Kambe's coupling scheme for a Heisenberg magnet on a graph of seven sites and 15 bonds

Site i has spin sᵢ and spin vector Sᵢ (ħ = 1). Find the lowest eigenvalue E₀, and the fields h at which the magnetization jumps when −hΣᵢ Sᵢᶻ is added, for
  (a) H = 2S₁·S₂ + 2S₁·S₃ + S₁·S₆ + S₁·S₇ + 2S₂·S₃ + S₂·S₆ + S₂·S₇ + S₃·S₆ + S₃·S₇ − S₄·S₅ + S₄·S₆ + S₄·S₇ + S₅·S₆ + S₅·S₇ + 2S₆·S₇, with spin 1/2 on sites 1, 2 and 3; 1 on sites 4, 5, 6 and 7
  (b) H = 2S₁·S₂ + 2S₁·S₃ + 3S₁·S₆ + 3S₁·S₇ + 3S₂·S₃ + 3S₂·S₆ + 3S₂·S₇ + 3S₃·S₆ + 3S₃·S₇ + 6S₄·S₅ + 3S₄·S₆ + 3S₄·S₇ + 3S₅·S₆ + 3S₅·S₇ + 3S₆·S₇, with all spins 1/2
  (c) H = 5S₁·S₂ + 5S₁·S₃ + 3S₁·S₆ + 3S₁·S₇ + 5S₂·S₃ + 3S₂·S₆ + 3S₂·S₇ + 3S₃·S₆ + 3S₃·S₇ + 5S₄·S₅ + 3S₄·S₆ + 3S₄·S₇ + 3S₅·S₆ + 3S₅·S₇ + 5S₆·S₇, with all spins 1/2
  (d) H = 6S₁·S₂ + 6S₁·S₃ + 2S₁·S₆ + 2S₁·S₇ + 3S₂·S₃ + 2S₂·S₆ + 2S₂·S₇ + 2S₃·S₆ + 2S₃·S₇ + 2S₄·S₅ + 2S₄·S₆ + 2S₄·S₇ + 2S₅·S₆ + 2S₅·S₇ + S₆·S₇, with all spins 1/2

(a) Let A = S₂ + S₃, B = S₁ + A, C = S₄ + S₅, D = B + C, F = S₆ + S₇, S = D + F. Then
  H = 2S₂·S₃ + 2S₁·A − S₄·S₅ + 2S₆·S₇ + D·F = B² − (1/2)C² − (1/2)D² + (1/2)F² + (1/2)S² − 17/4.
These squares commute, a group of spin p has the square p(p + 1), and only the triangle rule ties their spins. For each spin of each group, keep the least sum of the terms within it, with the spins of its two parts that reach it:
  For A, spin 0 gives 0; 1 gives 0
  For B, spin 1/2 from (1/2, 0) gives 3/4; 3/2 from (1/2, 1) gives 15/4
  For C, spin 0 gives 0; 1 gives −1; 2 gives −3
  For D, spin 1/2 from (1/2, 1) gives 3/4 − 1 − 3/8 = −5/8; 3/2 from (1/2, 2) gives 3/4 − 3 − 15/8 = −33/8; 5/2 from (1/2, 2) gives 3/4 − 3 − 35/8 = −53/8; 7/2 from (3/2, 2) gives 15/4 − 3 − 63/8 = −57/8
  For F, spin 0 gives 0; 1 gives 1; 2 gives 3
  For S, spin 1/2 from (5/2, 2) gives −53/8 + 3 + 3/8 = −13/4; 3/2 from (5/2, 1) gives −53/8 + 1 + 15/8 = −15/4; 5/2 from (5/2, 0) gives −53/8 + 35/8 = −9/4; 7/2 from (7/2, 0) gives −57/8 + 63/8 = 3/4; 9/2 from (7/2, 1) gives −57/8 + 1 + 99/8 = 25/4; 11/2 from (7/2, 2) gives −57/8 + 3 + 143/8 = 55/4

So E₀ = −15/4 − 17/4 = −8, at total spin 3/2. Minimizing each square separately would give −14, 75% too low. The slopes of the lower convex hull of the last line are the fields: the magnetization jumps to 5/2 at h = 3/2, to 7/2 at h = 3, to 9/2 at h = 11/2 and to 11/2 at h = 15/2.

(b) With the same groups,
  H = 3S₂·S₃ + 2S₁·A + 6S₄·S₅ + 3S₆·S₇ + 3D·F = (1/2)A² + B² + 3C² − (3/2)D² + (3/2)S² − 39/4.
The least partial sums are
  For A, spin 0 gives 0; 1 gives 1
  For B, spin 1/2 from (1/2, 0) gives 3/4; 3/2 from (1/2, 1) gives 1 + 15/4 = 19/4
  For C, spin 0 gives 0; 1 gives 6
  For D, spin 1/2 from (1/2, 0) gives 3/4 − 9/8 = −3/8; 3/2 from (3/2, 0) gives 19/4 − 45/8 = −7/8; 5/2 from (3/2, 1) gives 19/4 + 6 − 105/8 = −19/8
  For F, spin 0 gives 0; 1 gives 0
  For S, spin 1/2 from (3/2, 1) gives −7/8 + 9/8 = 1/4; 3/2 from (5/2, 1) gives −19/8 + 45/8 = 13/4; 5/2 from (5/2, 0) gives −19/8 + 105/8 = 43/4; 7/2 from (5/2, 1) gives −19/8 + 189/8 = 85/4

So E₀ = 1/4 − 39/4 = −19/2, at total spin 1/2. Minimizing each square separately would give −21, 121% too low. The magnetization jumps to 3/2 at h = 3, to 5/2 at h = 15/2 and to 7/2 at h = 21/2.

(c) With the same groups,
  H = 5S₂·S₃ + 5S₁·A + 5S₄·S₅ + 5S₆·S₇ + 3D·F = (5/2)B² + (5/2)C² − (3/2)D² + F² + (3/2)S² − 105/8.
The least partial sums are
  For A, spin 0 gives 0; 1 gives 0
  For B, spin 1/2 from (1/2, 0) gives 15/8; 3/2 from (1/2, 1) gives 75/8
  For C, spin 0 gives 0; 1 gives 5
  For D, spin 1/2 from (1/2, 0) gives 15/8 − 9/8 = 3/4; 3/2 from (1/2, 1) gives 15/8 + 5 − 45/8 = 5/4; 5/2 from (3/2, 1) gives 75/8 + 5 − 105/8 = 5/4
  For F, spin 0 gives 0; 1 gives 2
  For S, spin 1/2 from (1/2, 0) gives 3/4 + 9/8 = 15/8; 3/2 from (3/2, 0) gives 5/4 + 45/8 = 55/8; 5/2 from (5/2, 0) gives 5/4 + 105/8 = 115/8; 7/2 from (5/2, 1) gives 5/4 + 2 + 189/8 = 215/8

So E₀ = 15/8 − 105/8 = −45/4, at total spin 1/2. Minimizing each square separately would give −93/4, 107% too low. The magnetization jumps to 3/2 at h = 5, to 5/2 at h = 15/2 and to 7/2 at h = 25/2.

(d) With the same groups,
  H = 3S₂·S₃ + 6S₁·A + 2S₄·S₅ + S₆·S₇ + 2D·F = −(3/2)A² + 3B² + C² − D² − (1/2)F² + S² − 27/4.
The least partial sums are
  For A, spin 0 gives 0; 1 gives −3
  For B, spin 1/2 from (1/2, 1) gives −3 + 9/4 = −3/4; 3/2 from (1/2, 1) gives −3 + 45/4 = 33/4
  For C, spin 0 gives 0; 1 gives 2
  For D, spin 1/2 from (1/2, 0) gives −3/4 − 3/4 = −3/2; 3/2 from (1/2, 1) gives −3/4 + 2 − 15/4 = −5/2; 5/2 from (3/2, 1) gives 33/4 + 2 − 35/4 = 3/2
  For F, spin 0 gives 0; 1 gives −1
  For S, spin 1/2 from (3/2, 1) gives −5/2 − 1 + 3/4 = −11/4; 3/2 from (3/2, 1) gives −5/2 − 1 + 15/4 = 1/4; 5/2 from (3/2, 1) gives −5/2 − 1 + 35/4 = 21/4; 7/2 from (5/2, 1) gives 3/2 − 1 + 63/4 = 65/4

So E₀ = −11/4 − 27/4 = −19/2, at total spin 1/2. Minimizing each square separately would give −33/2, 74% too low. The magnetization jumps to 3/2 at h = 3, to 5/2 at h = 5 and to 7/2 at h = 11.